Lehmann's bounds on four ¹A₁ levels of Be₃¹⁰⁺ (isosceles triangle with apex angle 90°, R = 1.25 bohr)

Two electrons move in the continuum around fixed nuclei: Be(1) and Be(3) are each a distance R from Be(2), at an angle of 90°, where R = 1.25. In atomic units Ĥ = h₁ + h₂ + 1/r₁₂, with h = −∇²/2 − 4/r_Be(1) − 4/r_Be(2) − 4/r_Be(3). Energies omit the nuclear repulsion, 2·16/1.25 + 16/1.7678 ≈ 34.651. The point group is C2v, with Be(1) at (0, 0.88, −0.29), Be(2) at (0, 0, 0.59) and Be(3) at (0, −0.88, −0.29). In the sector ¹A₁ (totally symmetric), the levels are E₀ ≤ E₁ ≤ …, with each multiplet counted once. Enclose the lowest few together.

Energy bounds are rounded outwards (lower ones and ρ down, upper ones up), and certified gaps are rounded up. Heights above E₀ and their percentages come from the printed bounds.

The states of h below −3.67 are counted by the eigenvalues above 1 of its Birman–Schwinger kernel. Expanding that in 1950 Sturmians, with a bound on the rest, shows that eigenvalue number 26 is at most 0.983, so there are only 25: 11×a₁ + 6×b₂ + 5×b₁ + 3×a₂. Gaussian orbitals |i⟩ approximate those, and 2×b₁ + 4×b₂ + 5×a₁ + a₂ more allow for correlation. Bounds on their residuals prove h ≥ Σ eᵢ|i⟩⟨i| − 3.67(1 − P), where P projects on all 37. These are the main ones used below, with their radius about the centre of charge, their mean inverse distance from each kind of centre (which shows where they sit) and their e:

orbital | √⟨r²⟩ | ⟨1/r_Be(1)⟩ | ⟨1/r_Be(2)⟩ | e
1a₁ | 0.726 | 1.06 | 3.30 | −14.709
1b₂ | 0.986 | 2.30 | 0.83 | −13.477
2a₁ | 0.947 | 2.02 | 1.59 | −13.314
3a₁ | 0.904 | 1.16 | 1.19 | −8.211
4a₁ | 1.2 | 0.92 | 1.19 | −6.821

Without repulsion a configuration has its bare energy, the sum of its e. A state with an electron outside P is only known to lie above −14.709 − 3.67 = −18.379, a ceiling on every bound from these orbitals. Bazley's projection restores part of the repulsion: by Cauchy–Schwarz, 1/r₁₂ is at least the operator that is (Q r₁₂ Q)⁻¹ on a set Q of configurations and 0 elsewhere, so that replacement lowers every level.

Alone in Q, a configuration is lifted by 1/⟨r₁₂⟩, which is less than its true ⟨1/r₁₂⟩, while the others stay at their bare energies. The lowest few are:

sector | configuration | bare | ⟨r₁₂⟩ | bare + 1/⟨r₁₂⟩ | ⟨1/r₁₂⟩
¹A₁ | (1a₁)² | −14.709 − 14.709 = −29.418 | 0.7666 | −28.11 | 1.94
¹A₁ | 1a₁ 2a₁ | −14.709 − 13.314 = −28.023 | 0.9916 | −27.01 | 1.63
¹A₁ | (1b₂)² | −13.477 − 13.477 = −26.954 | 1.155 | −26.09 | 1.56
¹A₁ | (2a₁)² | −13.314 − 13.314 = −26.628 | 1.185 | −25.78 | 1.38
¹A₁ | 1a₁ 3a₁ | −14.709 − 8.211 = −22.920 | 1.082 | −22.00 | 1.25
¹A₁ | 1a₁ 4a₁ | −14.709 − 6.821 = −21.530 | 1.321 | −20.77 | 1.07
¹A₁ | 2a₁ 3a₁ | −13.314 − 8.211 = −21.525 | 1.169 | −20.67 | 1.18

That projection supplies a ρ ≤ Eₙ. Take the lowest n Ritz functions ψ of K correlated Gaussians, with upper bounds λ and residuals r = (Ĥ − λ)ψ. If their matrix of (Ĥ − x)(Ĥ − ρ) has k negative eigenvalues, then at least k levels lie between x and ρ, so Eₙ₋ₖ > x. That is Lehmann's bound. Even with half its kinetic energy, h is certified to stay above −27. So with T the electrons' kinetic energy and any s > 0, Ĥ + c ≥ (T + s)/2 for c = 54 + s/2. Dividing the product by Ĥ + c gives a weighted bound, in which (ρ + c)μ takes the place of ‖r‖² when x is near λ, for a certified μ ≥ 2⟨r|(T + s)⁻¹|r⟩. For comparison, "one by one" estimates the gap from applying that to single functions from the top down, each taking as its ρ the better of the result for the level above and Bazley's bound on it.

¹A₁ has 16·17/2 (a₁⊗a₁) + 10·11/2 (b₂⊗b₂) + 7·8/2 (b₁⊗b₁) + 4·5/2 (a₂⊗a₂) = 229 configurations. With Q made from the lowest orbitals:

orbitals | size of Q | E₀ ≥ | E₁ ≥ | E₂ ≥ | E₃ ≥ | E₄ ≥
1 | 1 | −28.114 | −28.023 | −26.954 | −26.628 | −22.920
2 | 2 | −28.102 | −28.023 | −26.628 | −26.065 | −22.920
3 | 4 | −28.068 | −26.736 | −26.077 | −25.092 | −22.920
4 | 7 | −28.062 | −26.721 | −26.060 | −25.058 | −21.948
6 | 10 | −28.053 | −26.717 | −26.060 | −25.034 | −21.946
9 | 20 | −28.033 | −26.677 | −26.035 | −25.017 | −21.929
13 | 35 | −28.029 | −26.662 | −26.022 | −24.981 | −21.918
25 | 108 | −28.020 | −26.648 | −26.012 | −24.958 | −21.885
31 | 163 | −28.011 | −26.622 | −25.990 | −24.884 | −21.871
37 | 229 | −27.975 | −26.564 | −25.945 | −24.795 | −21.833

Take n = 4, ρ = −21.833, s = 10 and c = 59. In brackets is each Ritz value's gap to its weighted lower bound, with both rounded outwards:

K | λ₀ | λ₁ | λ₂ | λ₃ | seconds
8 | −27.093 (13.044) | −26.116 (6.337) | −25.099 (6.549) | −23.980 (7.277) | 0.3
16 | −27.799 (1.279) | −26.315 (2.085) | −25.677 (2.486) | −24.455 (3.000) | 0.7
32 | −27.886 (0.300) | −26.437 (0.414) | −25.797 (0.507) | −24.544 (1.054) | 1.6
64 | −27.904 (0.053) | −26.456 (0.055) | −25.817 (0.084) | −24.575 (0.128) | 3.9
128 | −27.9072 (0.0057) | −26.4591 (0.0065) | −25.820 (0.011) | −24.579 (0.017) | 15
256 | −27.90757 (0.00054) | −26.45941 (0.00069) | −25.8210 (0.0011) | −24.5802 (0.0017) | 60

At K = 256, the certified gaps compare with the estimates from the matrix's diagonal alone:

level | ‖r‖²/(ρ − λ) | unweighted gap | μ(ρ + c)/(ρ − λ) | weighted gap | one by one
E₀ | 3.98/6.07457 ≈ 0.66 | 0.70 | 8.70×10⁻⁵·37.167/6.07457 ≈ 0.00053 | 0.00054 | 0.0020
E₁ | 3.55/4.62641 ≈ 0.77 | 0.77 | 8.50×10⁻⁵·37.167/4.62641 ≈ 0.00068 | 0.00069 | 0.0044
E₂ | 4.66/3.9880 ≈ 1.2 | 1.2 | 0.000110·37.167/3.9880 ≈ 0.0010 | 0.0011 | 0.0031
E₃ | 3.95/2.7472 ≈ 1.4 | 1.4 | 0.000116·37.167/2.7472 ≈ 0.0016 | 0.0017 | 0.0016

level | leading configurations (uncertified) | best enclosure | height above E₀
E₀ | (1a₁)² 78%, 1a₁ 2a₁ 19% | [−27.90811, −27.90757] | —
E₁ | 1a₁ 2a₁ 43%, (1b₂)² 28% | [−26.46010, −26.45941] | [1.44747, 1.44870] (±0.042%)
E₂ | 1a₁ 2a₁ 33%, (2a₁)² 32% | [−25.8221, −25.8210] | [2.08547, 2.08711] (±0.039%)
E₃ | (2a₁)² 49%, (1b₂)² 44% | [−24.5819, −24.5802] | [3.32567, 3.32791] (±0.034%)